Temple and Lehmann bounds for a linear potential with a Yukawa centre in the p wave

In the continuum in three dimensions, H = −∇² + V(r) (ħ = 1, mass ½), with V(r) = r − 4e^(−2r)/r. Bound the lowest level E with ℓ = 1, using N-term polynomials in r times r² e^(−1.25r) or in r² times r² e^(−0.25r²) as reduced radial functions. Errors are relative to the kinetic energy.

Bounds are rounded outwards (lower ones down, upper ones up), and Temple's parameter ρ is rounded down. Errors and the gap come from the printed numbers.

Temple's bound, E ≥ ⟨H⟩ − σ²/(ρ − ⟨H⟩) with σ² = ⟨H²⟩ − ⟨H⟩², follows from (H − E)(H − ρ) ≥ 0. It needs a ρ above ⟨H⟩ and no higher than the rest of this sector's spectrum. Interval arithmetic shows V + 2/r² ≥ 8.0055 + 0.03230589/sinh²(0.19r) − 6.668031 sech²(0.19r). That Pöschl–Teller potential, a constant plus α²s(s − 1)/sinh²(αr) − α²b(b + 1) sech²(αr) with α = 0.19, s = 1.57 and b = 13.1, adds −α²(b − s − 2n)² to that constant for n nodes. It therefore has its second level at 8.0055 − (0.19·9.53)² ≈ 4.727, so take ρ = 4.72. For reference, node counting gives 3.2425580 < E < 3.2425581, with a kinetic energy near 1.28. The tables give the N-term Ritz upper bound, that state's variance and Temple bound, and Lehmann's lower bound. Brackets give errors from the middle of the node count's interval.

For u = r² e^(−1.25r), Hu/u = 5/r − 1.5625 + r − 4e^(−2r)/r. ⟨1/r⟩ = 5/8 = 0.625, ⟨r⟩ = 2 and ⟨e^(−2r)/r⟩ = 3125/52488 ≈ 0.0595374, so ⟨H⟩ ≈ 3.32435. The square is 25/r² − 15.625/r + 12.44140625 − 3.125r + r² − 40e^(−2r)/r² + 12.5e^(−2r)/r − 8e^(−2r) + 16e^(−4r)/r², so ⟨H²⟩ ≈ 13.020833 − 9.765625 + 12.441406 − 6.250000 + 4.800000 − 3.572245 + 0.744218 − 0.423377 + 0.474131 ≈ 11.469341 and σ² ≈ 0.41804. Temple subtracts 0.41804/1.3956 ≈ 0.2995.
With u normalized and ru added, the matrices of 1, H and H² are S ≈ [[1, 2], [2, 4.8]], H ≈ [[3.32435, 6.46331], [6.46331, 16.7048]] and G ≈ [[11.4693, 20.5806], [20.5806, 60.4074]]. From the unrounded entries, Ritz's equation is λ² − 8.51053λ + 17.1977 ≈ 0. Lehmann's bound, the best Temple bound in the span, is the root below ρ of det(G − ρH − λ(H − ρS)), here λ² − 14.8436λ + 37.2827 ≈ 0.
N | Ritz | its σ² | its Temple bound | Lehmann
1 | 3.325 (6.4%) | 0.418 | 3.02 (17%) | 3.02 (17%)
2 | 3.302 (4.6%) | 0.217 | 3.148 (7.4%) | 3.202 (3.2%)
3 | 3.2478 (0.41%) | 0.0568 | 3.209 (2.6%) | 3.224 (1.4%)
4 | 3.2475 (0.39%) | 0.0692 | 3.200 (3.3%) | 3.2326 (0.78%)
6 | 3.242647 (0.0069%) | 0.00136 | 3.24172 (0.065%) | 3.24213 (0.033%)
8 | 3.242585 (0.0021%) | 0.000401 | 3.24231 (0.019%) | 3.24244 (0.0092%)
At N = 8 (90 ms), the Ritz state's innermost 1% of probability carries 43% of σ², and its outermost 1% carries 32%. The node count's ρ = 4.76 would take Lehmann's bound to 3.242502 (0.0044%).

For u = r² e^(−0.25r²), Hu/u = 2.5 + r − 0.25r² − 4e^(−2r)/r. ⟨r⟩ = 8√2/(3√π) ≈ 2.12769, ⟨r²⟩ = 5 and ⟨e^(−2r)/r⟩ ≈ 0.0268171, so ⟨H⟩ ≈ 3.27042. The square is 6.25 + 5r − 0.25r² − 0.5r³ + 0.0625r⁴ − 20e^(−2r)/r − 8e^(−2r) + 2r e^(−2r) + 16e^(−4r)/r², so ⟨H²⟩ ≈ 6.25000 + 10.63846 − 1.25000 − 6.38308 + 2.18750 − 0.53634 − 0.25293 + 0.08807 + 0.09826 ≈ 10.83994 and σ² ≈ 0.1443. Temple subtracts 0.1443/1.450 ≈ 0.09952.
Adding r²u gives S ≈ [[1, 5], [5, 35]], H ≈ [[3.27042, 16.34], [16.34, 130.382]] and G ≈ [[10.8399, 53.7863], [53.7863, 507.949]]. From the unrounded entries, Ritz's equation is λ² − 8.14472λ + 15.9410 ≈ 0. Lehmann's is λ² − 10.3146λ + 22.6972 ≈ 0.
N | Ritz | its σ² | its Temple bound | Lehmann
1 | 3.2705 (2.2%) | 0.1443 | 3.170 (5.7%) | 3.170 (5.7%)
2 | 3.2705 (2.2%) | 0.144 | 3.171 (5.6%) | 3.182 (4.7%)
3 | 3.2527 (0.79%) | 0.101 | 3.183 (4.7%) | 3.215 (2.2%)
4 | 3.2503 (0.60%) | 0.0940 | 3.186 (4.4%) | 3.220 (1.8%)
6 | 3.2467 (0.32%) | 0.0748 | 3.195 (3.7%) | 3.225 (1.4%)
8 | 3.2451 (0.20%) | 0.0622 | 3.202 (3.2%) | 3.226 (1.3%)
At N = 8 (2.8 s), the Ritz state's innermost 1% of probability carries 79% of σ², and its outermost 1% carries 3%.

With ρ = 4.72, the tables give at best 3.24244 ≤ E ≤ 3.242585, a gap of 0.011%.